Sum-rule bounds on the π polarizability of borole

Borole, C₄H₅B, is the planar ring BH–CH–CH–CH–CH, numbered 1 to 5 in that order. The ring atoms lie on a circle in the yz plane, with z pointing from its centre to B1 and numbers increasing from +z towards +y, and outside bonds are radial. Its bonds, and their symmetric copies, are B1–C2 = 1.59, C2–C3 = 1.35, C3–C4 = 1.51, B–H = 1.19 and C–H = 1.09 Å. Ĥ is the Coulomb Hamiltonian of 4 π electrons (30 more are frozen) in 5 orbitals: π₁² π₂² of Hartree–Fock (RHF) in cc-pVDZ, and the 3 virtual π combinations closest to the STO-3G space. Its rounded integrals define a finite-basis problem, not the continuum one. Energies are in Eh, with totals counted from E(RHF) = −179.020 Eh. The Fock levels are π₁ −0.452 (28% each on C3 and C4), π₂ −0.310 (31% each on C2 and C5), π₃ 0.118 (46% on B1), π₄ 0.368 (31% each on C3 and C4) and π₅ 0.375 (48% on B1). Percentages are uncertified weights of orbitals on atoms and, below, of vectors in excitations i → a of the RHF determinant (only the largest are listed).

ψ is the lowest of 28 ¹A₁ states (in C₂v). An excited state n, at ω above it, has strength s = |⟨n|Z|ψ⟩|², where Z sums the electrons' coordinates. Bound α_zz = 2Σs/ω, and likewise α_yy, in atomic units, from the sums m_k = Σsωᵏ, which are expectation values in ψ, and a sharp floor under ω. Bounds are rounded outwards. Widths are taken from the printed bounds; other table entries, intermediate steps and diagnostics use unrounded values.

Z takes ψ into 27 excited ¹A₁ states, as 54% π₁ → π₃ and 39% π₂ → π₄. The lowest (53% π₂² → π₃²) has ω ≥ Δ = 0.296. Both ψ and Δ come from an untimed diagonalization, and are then verified. The sums are m₀ = 3.74469, m₁ = 1.77583, m₂ = 0.868138 and m₃ = 0.439456. Putting every ω at Δ gives Unsöld's α_zz ≤ 2m₀/Δ = 7.4894/0.296 ≈ 25.4. The mean is a₁ = m₁/m₀ = 0.47423, so by convexity α_zz ≥ 7.4894/0.47423 ≈ 15.79. With the variance b₁² = m₂/m₀ − a₁² ≈ 0.00694, the worst case is a 2×2 matrix with elements a₁, b₁ and a* that has one level at Δ. That needs a* = 0.296 + 0.00694/(0.47423 − 0.296) ≈ 0.3349, so α_zz ≤ 7.4894/(0.47423 − 0.00694/0.3349) ≈ 16.52. From m₃ the true element is a₂ ≈ 0.5938, and 7.4894/(0.47423 − 0.00694/0.5938) ≈ 16.191 is a lower bound again. In general the sums through m_2k fix k Lanczos steps, and α_zz = 2m₀/(a₁ − b₁²/(a₂ − b₂²/…)). As the derivatives of 1/ω alternate in sign, this is too low when cut off after a_k (Gauss), and too high when closed by the a* that puts a pole at Δ (Radau):
k | a_k | b_k | a* | α_zz ≥ | ≤ | width/middle
1 | 0.4742 | 0.08332 | 0.3349 | 15.79 | 16.52 | 4.5%
2 | 0.5938 | 0.2344 | 0.5083 | 16.191 | 16.284 | 0.57%
3 | 0.8823 | 0.3443 | 0.6129 | 16.240 | 16.256 | 0.098%
4 | 0.9895 | 0.4005 | 0.7219 | 16.2487 | 16.2519 | 0.020%

The 4 steps take 0.4 ms. At k = 2, Gauss puts the rounded strengths 2.964 at 0.431 and 0.781 at 0.637, and Radau 0.336 at 0.296, 3.267 at 0.478 and 0.142 at 0.802. The uncertified spectrum's main lines are 0.700 at 0.386 (67% π₁ → π₃), 1.98 at 0.463 (50% π₂ → π₄) and 0.577 at 0.565 (65% π₁ → π₅). Radau's pole at Δ gives 14% of its bound, and the real level 5.1% of α_zz. The upper side has 35% of the unrounded slack. The oscillator strengths sum to 2m₁ = 3.55, against 4 active electrons.

Y takes ψ into 22 excited ¹B₂ states, as 86% π₂ → π₅ and 6.5% π₂ → π₃. The lowest (95% π₂ → π₃) has ω ≥ Δ = 0.214. Here m₀ = 1.330, so α_yy ≤ 2.660/0.214 ≈ 12.5, and then:
k | a_k | b_k | a* | α_yy ≥ | ≤ | width/middle
1 | 0.4833 | 0.06050 | 0.2276 | 5.50 | 5.70 | 3.6%
2 | 0.6136 | 0.3608 | 0.5513 | 5.573 | 5.617 | 0.79%
3 | 0.8210 | 0.4273 | 0.8912 | 5.597 | 5.610 | 0.23%

By each table's last row, the difference α_zz − α_yy lies in [10.6387, 10.6549], and its sign is settled at k = 1. At a frequency ν < 0.296, 2/ω becomes 1/(ω − ν) + 1/(ω + ν). At k = 4, the ν² coefficient of α_zz lies in [83.11, 83.58], and α_zz(ν) in:
ν | k = 1 | k = 2 | k = 4
0.089 | [16.36, 17.34] | [16.85, 17.01] | [16.9383, 16.9465]
0.18 | [18.4, 20.9] | [19.30, 19.89] | [19.567, 19.635]
0.27 | [23.3, 43.6] | [25.5, 34.0] | [27.1, 29.8]